Band minimum with Rashba spin–orbit coupling and a Zeeman term, in an oblique lattice with plane group p1

A spin-½ particle in the infinite plane has H = p² + 1.5 p₁σy − 1.5 p₂σx + σz + V, where p₁ and p₂ are the components of −i∇ along ∇x and across it (on the side of ∇y), and

V = −0.4 C₁ + 0.3 C₂ − 0.3 C₃
C₁ = sin x
C₂ = cos y
C₃ = cos(x + y)

The coordinates are the phases bᵢ·r of the cell's reciprocal basis, so ∇² = ∂x² + 0.5∂x∂y + 2∂y², with energies in units of ħ²b₁²/2m. Reciprocal vectors G = (h, j) have integer entries, and |G|² = h² + 0.5hj + 2j². Bound its least energy E₁ over all Bloch vectors. Γ is the point k = 0.

Bounds are rounded outwards (lower ones down, upper ones up), and squared distances are rounded up. Percentages come from the printed numbers.

Term by term V ≥ −(0.4×1 + 0.3×1 + 0.3×1) = −1, and subdividing the cell proves V ≥ v = −0.869. First bound E₀, the least energy of p² + V, whose eigenfunction is positive and so fully symmetric.

function | t = p² | mean square
f₁ = 1 | 0 | 1
f₂ = sin x | 1 | 1/2
f₃ = cos y | 2 | 1/2
f₄ = sin y | 2 | 1/2
f₅ = sin(x − y) | 2.5 | 1/2
f₆ = cos(x + y) | 3.5 | 1/2
f₇ = sin(x + y) | 3.5 | 1/2
f₈ = cos 2x | 4 | 1/2
f₉ = sin(2x + y) | 7 | 1/2

C₁f₁ = f₂
C₂f₁ = f₃
C₃f₁ = f₆
Vf₁ = −0.4 f₂ + 0.3 f₃ − 0.3 f₆
C₁f₂ = (1/2) f₁ − (1/2) f₈
C₂f₂ = (1/2) f₅ + (1/2) f₇
C₃f₂ = −(1/2) f₄ + (1/2) f₉
Vf₂ = −0.2 f₁ + 0.15 f₄ + 0.15 f₅ + 0.15 f₇ + 0.2 f₈ − 0.15 f₉

Orthogonal to f₁ and f₂, p² + V ≥ t + v ≥ 1 − 0.869 = 0.131. So E = −0.127 is a lower bound if the Schur complement of p² + V − E on f₁ and f₂ is nonnegative. Each other function lowers that by at most the product of its couplings over t + v − E, which leaves [[a, b], [b, c]], with
a = 0.127 − 0.045/1.258 − 0.045/2.758 ≥ 0.0749
c = 0.5635 − 0.01125/1.258 − 0.01125/1.758 − 0.01125/2.758 − 0.02/3.258 − 0.01125/6.258 ≥ 0.5361
b = −0.2
As a > 0 and ac ≥ b², E₀ ≥ −0.127. From above, f₁ + u f₂ has energy (−0.4 u + 0.5 u²)/(1 + 0.5 u²), and u = 0.37 gives E₀ ≤ −0.074. More functions give −0.112 ≤ E₀ ≤ −0.111.

Without V the least energy is min [p² − √(2.25 p² + 1)] = −145/144, so E₁ ≥ −1.88. Multiplying the minimizing spinor plane wave by that eigenfunction gives E₁ ≤ E₀ − 145/144 ≤ −1.11. Completing squares, H = (p₁ + 0.75σy)² + (p₂ − 0.75σx)² − 1.125 + 1σz + V. A gauge field, even a matrix one, can't bring the kinetic energy below that of the spinor's modulus, so this diamagnetic inequality gives E₁ ≥ E₀ − 1.125 − 1 ≥ −2.24. Or give a share s of p² to the spin terms and the rest to V, and add the two parts' least energies. These rows include the best of s = 0.1, 0.2, …, 0.9:

s | spin part ≥ | lattice part ≥ | E₁ ≥
0.5 | −1.35 | −0.21 | −1.56
0.7 | −1.12 | −0.30 | −1.42
0.9 | −1.03 | −0.51 | −1.54

The zone is a polygon with corners (19/31, −14/31), (12/31, 14/31), (12/31, −17/31), (−12/31, 17/31), (−12/31, −14/31) and (−19/31, 14/31). Keep 78 spinor waves, and use H ≥ p² − 1.5 |p| − 1.869 on the rest, with |p| ≥ |G| − max |k|, in a Schur complement at energy 0.7, to get a lower matrix. Cut the domain into cells, and let μ be the lower matrix's least eigenvalue at k, which is at most the lowest band there. For any point c, μ − |k − c|² is concave in k, so its least value at the corners bounds the whole cell. With rounded entries, eight triangles give E₁ ≥ −1.66:

corners | μ there | c | squared distance to c | least difference
(0, 0), (−12/31, −14/31), (−19/31, 14/31) | −1.25, −1.26, −1.26 | (−0.5, 0) | 0.25, 0.40, 0.40 | −1.66
(0, 0), (−12/31, 17/31), (−19/31, 14/31) | −1.25, −1.26, −1.26 | (−0.26, 0.26) | 0.17, 0.17, 0.17 | −1.43
(7/62, 3/62), (−12/31, 17/31), (0, 0) | −1.26, −1.26, −1.25 | (−0.17, 0.29) | 0.17, 0.16, 0.18 | −1.43
(7/62, 3/62), (12/31, 14/31), (−12/31, 17/31) | −1.26, −1.26, −1.26 | (0, 0.36) | 0.19, 0.19, 0.19 | −1.45
(19/31, −14/31), (−12/31, −14/31), (0, 0) | −1.26, −1.26, −1.25 | (0.09, −0.37) | 0.27, 0.27, 0.27 | −1.53
(19/31, −14/31), (7/62, 3/62), (0, 0) | −1.26, −1.26, −1.25 | (0.33, −0.21) | 0.17, 0.16, 0.17 | −1.43
(19/31, −14/31), (12/31, −17/31), (−12/31, −14/31) | −1.26, −1.26, −1.26 | (0.11, −0.45) | 0.26, 0.09, 0.25 | −1.52
(19/31, −14/31), (12/31, 14/31), (7/62, 3/62) | −1.26, −1.26, −1.26 | (0.5, 0) | 0.40, 0.40, 0.15 | −1.66

Ritz's value at about (−0.523, 0.155), found by the bisection below, gives E₁ ≤ −1.273001. The slack is the distance to the best upper bound, as a share of E₀ − E₁ ≈ 1.16. Now bisect the worst cell repeatedly, each half keeping its parent's bound if that is better. Here the corner values and distances aren't rounded.

method | E₁ ≥ | slack | time
diamagnetic | −2.24 | 83% | –
sharing, s = 0.7 | −1.42 | 13% | –
four triangles | −1.91 | 55% | 24 ms
eight triangles | −1.66 | 33% | 63 ms
30 triangles | −1.363 | 7.8% | 0.3 s
120 triangles | −1.2816 | 0.74% | 1.2 s
500 triangles | −1.273016 | 0.0013% | 4.8 s

So −1.273016 ≤ E₁ ≤ −1.273001. At Γ the band is at least −1.250, so the minimum isn't there. The spin terms gain between 1.15 and 1.16 times what they do without V. At other couplings:

spin–orbit terms times | E₀ − E₁ | without V | a near-best k
0.5 | [1.01, 1.02] | 1.00 | (−0.001, 0.0009)
1 | [1.16, 1.17] | 1.01 | (−0.52, 0.16)
1.5 | [1.72, 1.73] | 1.46 | (0, 0.50)